A parabolic quantum dot with Dresselhaus coupling and an exchange field

An electron in the continuum plane has H = ½π² + ½r² + 0.75(σ_xπ_x − σ_yπ_y) + ½σ_z, with π = p, Pauli matrices σ and ħ = m = e = 1. Enclose E, the lowest level with J = L_z − σ_z/2 = −5/2.

Bounds, including intermediate ones, are rounded outwards (lower ones down, upper ones up). Relative gaps come from the printed numbers.

With n₊ and n₋ circular quanta, L_z = n₊ − n₋ and the energy is 1 + n₊ + n₋ + ½σ_z. The coupling raises n₊ while turning ↓ to ↑, with the squared element 0.5625(n₊ + 1), and raises n₋ while turning ↑ to ↓, with 0.5625(n₋ + 1). The sector is a chain with energies aᵢ and bonds bᵢ from i to i + 1:
i | n₊, n₋, spin | aᵢ | bᵢ²
0 | 0, 2, ↑ | 3.5 | 1.6875
1 | 0, 3, ↓ | 3.5 | 0.5625
2 | 1, 3, ↑ | 5.5 | 2.25
3 | 1, 4, ↓ | 5.5 | 1.125
4 | 2, 4, ↑ | 7.5 | 2.8125
5 | 2, 5, ↓ | 7.5 | 1.6875
6 | 3, 5, ↑ | 9.5 | 3.375
7 | 3, 6, ↓ | 9.5 | 2.25

Read as a gauge field, the coupling costs 0.5625, and the diamagnetic inequality gives H ≥ 1 − 0.5625 − 0.5 = −0.0625.

Cutting the chain gives upper bounds. For lower bounds, Cauchy–Schwarz trades each bond b of the tail for shifts −w and −b²/w of its two sites. If the tail then stays above ε, there are at most as many levels below ε as negative pivots dᵢ = aᵢ − ε − bᵢ²/dᵢ₊₁.

Keep 3 sites, with w alternating between 0.75 and 0.29 from b₂ on. Site 3 becomes 5.5 − 0.29 − 2.25/0.75 ≥ 2.210, and site 4 becomes 7.5 − 0.75 − 1.125/0.29 ≥ 2.870. Every two sites these rise by 1.3 and 0.060. At ε = 2.090:
  d₂ = 3.41 − 0.75 ≈ 2.66
  d₁ = 1.41 − 0.5625/2.66 ≈ 1.19853
  d₀ = 1.41 − 1.6875/1.19853 ≈ 0.0020
With no negative pivots, E ≥ 2.090. The plain cut at ε = 2.116 has
  d₂ = 3.384
  d₁ = 1.384 − 0.5625/3.384 ≈ 1.2178
  d₀ = 1.384 − 1.6875/1.2178 ≈ −0.0017
With one negative pivot, E ≤ 2.116.

Keep 6 sites, with w alternating between 0.29 and 0.48 from b₅ on. Site 6 becomes 9.5 − 0.48 − 1.6875/0.29 ≥ 3.201034, and site 7 becomes 9.5 − 0.29 − 3.375/0.48 ≥ 2.178750. Every two sites these rise by 0.060 and 0.83. At ε = 2.092581:
  d₅ = 5.407419 − 0.29 ≈ 5.11742
  d₄ = 5.407419 − 2.8125/5.11742 ≈ 4.857826
  d₃ = 3.407419 − 1.125/4.857826 ≈ 3.1758339
  d₂ = 3.407419 − 2.25/3.1758339 ≈ 2.69894366
  d₁ = 1.407419 − 0.5625/2.69894366 ≈ 1.199004127
  d₀ = 1.407419 − 1.6875/1.199004127 ≈ 0.00000099
With no negative pivots, E ≥ 2.092581. The plain cut at ε = 2.092594 has
  d₅ = 5.407406
  d₄ = 5.407406 − 2.8125/5.407406 ≈ 4.887286
  d₃ = 3.407406 − 1.125/4.887286 ≈ 3.1772169
  d₂ = 3.407406 − 2.25/3.1772169 ≈ 2.69923905
  d₁ = 1.407406 − 0.5625/2.69923905 ≈ 1.199013935
  d₀ = 1.407406 − 1.6875/1.199013935 ≈ −0.00000050
With one negative pivot, E ≤ 2.092594.

In exact arithmetic, with gaps relative to the oscillator energy 1:
sites | first w | lower | upper | relative gap | seconds
1 | 1.5 | 1.9 | 3.6 | 1.7 | 0.03
2 | 0.29 | 2.04 | 2.21 | 0.17 | 0.04
3 | 0.75 | 2.090 | 2.116 | 0.026 | 0.04
4 | 0.29 | 2.0920 | 2.0945 | 0.0025 | 0.04
5 | 0.55 | 2.09258 | 2.09279 | 2.1e-4 | 0.04
6 | 0.29 | 2.092581 | 2.092594 | 1.3e-5 | 0.04
8 | 0.29 | 2.092583523 | 2.092583553 | 3.0e-8 | 0.04

The eigenstate's weights on sites 0 to 5 are about 0.4375, 0.5135, 0.0397, 0.0088, 4.2e-4 and 4.4e-5 (uncertified). They give ⟨σ_z⟩ ≈ −0.045.

The lowest level at six values of J:
J | without the coupling | lower | upper
3/2 | 1.5 | 0.99683 | 0.99684
1/2 | 0.5 | 0.21874 | 0.21876
−1/2 | 1.5 | 0.62620 | 0.62621
−3/2 | 2.5 | 1.32564 | 1.32565
−5/2 | 3.5 | 2.09258 | 2.09259
−7/2 | 4.5 | 2.89512 | 2.89513
Of these, J = 1/2 is the lowest. Any other J has n₊ ≥ 2 or n₋ ≥ 4, so its quanta carry at least 2. Completing squares with a share 0.55 of that energy absorbs the coupling, and leaves at least 1 + 0.45·2 + min(−0.5 − 0.5625/0.55, 0.5 − 0.5625/0.55) ≥ 0.377, so J = 1/2 is the ground state.